Torsional levels of 1,2-dichloro-1,1-difluoroethane

Let φ be the Cl–C–C–Cl dihedral angle of 1,2-dichloro-1,1-difluoroethane (SMILES FC(F)(Cl)CCl). In cm⁻¹, on 2π-periodic functions,

H = −(d/dφ)F(d/dφ) + V, F = 0.608 + 0.047 cos φ + 0.072 cos 2φ + 0.022 cos 3φ,
V = 1071 + 116 cos φ + 10 cos 2φ + 971 cos 3φ − 3 cos 4φ − 9 cos 5φ.

V was fitted to MP2/def2-TZVP energies along a relaxed scan (rms error 10 cm⁻¹), and F to the inverse reduced moment of inertia; the rounded numbers define H. Let E₀ < E₁ < … be the levels whose states are even in φ. Bound the ground level E₀ and the spacings above it, and find what they prove about the shape of 1,2-dichloro-1,1-difluoroethane. All claims are about this model, not about experiment.

Bounds, including derived ones, the tabulated min U and any figure marked "at least", are rounded outwards (lower ones down, upper ones up). Percentages come from the printed numbers.

Between 0° and 180°, V peaks at 0° (2156.0) and 119° (1985.7). The well at 61° has V = 148.412 and V″ = 8799.73, so its harmonic quantum is √(2·0.570415·8799.73) = 100.195 and its harmonic ground level 198.510. The well at 180° has V = 0.000 and V″ = 8638.00, so its harmonic quantum is √(2·0.611000·8638.00) = 102.741 and its harmonic ground level 51.371.

For any S(φ), Barta's inequality with exp S gives E₀ ≥ min U, where U = V − (FS′)′ − FS′². A cosine series S makes U a polynomial in cos φ, whose minimum is checked by Sturm's theorem.

S = −17 cos φ gives U ≈ 988.3 + 104.5 cos φ + 87.0 cos 2φ + 969.4 cos 3φ + 1.5 cos 4φ − 7.4 cos 5φ, with the minima 19.2 at 62° and 10.4 at 180°.

S = −34.8 cos φ + 12.16 cos 2φ gives a U with the minima 51.1091 at 66° and 50.9545 at 176°.

S = −36.37915 cos φ + 14.450742 cos 2φ + 1.185747 cos 3φ gives a U with the minima 51.024887 at 69°, 51.024849 at 172° and 51.024851 at 180°.

cosines in S | best min U found | distance to the upper bound 51.025262, relative to the zero-point energy 51.0 | time
1 | 10.3 | 80% | 60 ms
2 | 50.954 | 0.14% | 100 ms
3 | 51.02484 | 0.00083% | 200 ms

Excited levels need another argument. Keep cos mφ for m ≤ M. Within the omitted waves H ≥ 0.535m², and only the first 5 of them couple back, so a finite matrix bounds every level from below. That floor passes E₁ only from m ≈ √(198.3/0.535) = 19.3. The upper ends are Ritz values, and the results after this table use M = 56. Rows that would repeat the one above are left out.

M | E₀ | E₁ | time
8 | [−215, 115] | [−169, 273] | 9 ms
16 | [−100, 56] | [−59, 205] | 10 ms
24 | [48.8, 51.2] | [80, 199] | 20 ms
32 | [51.0234, 51.0260] | [198.2845, 198.2903] | 30 ms
40 | [51.025259, 51.025263] | [198.289194, 198.289207] | 40 ms
48 | [51.025261, 51.025262] | [198.289202, 198.289203] | 50 ms

In this table Barta's bound with 3 cosines is passed at M = 40. The lowest harmonic level, 51.371, is too high by at least 0.34.

With E₁ in [198.289202, 198.289203], the spacing E₁ − E₀ is 147.26 to 147.27. The same truncation works in the other sector, where the bounds are subtracted before rounding. Among sin mφ, the lowest level is 101.39 to 101.40 above E₀. E₀ is about 1934.7 below the lowest peak, at 119°.

Which levels belong to the well at 61°? A Ritz vector's residual, over the certified distance to the neighbouring levels, bounds the error in any probability (Davis–Kahan), here by 7×10⁻⁷. The weights from 0° to 119°, with its symmetric images, are:

level | energy | weight
E₀ | [51.025261, 51.025262] | ≤ 0.001
E₁ | [198.289202, 198.289203] | ≥ 0.999

So E₁ is the first of these levels to lie mostly in that range, and it is below the well's rim, 1985.7. That conformer of 1,2-dichloro-1,1-difluoroethane is 147.26 to 147.27 cm⁻¹ above the ground level. Against the well at 180°, the minima alone would say 148.41, and the harmonic levels 147.14.

Gaps and ratios use the printed bounds unless stated. Intermediate decimals and uncertified values are each rounded from full precision, but the harmonic levels and the differences between wells use the printed ones.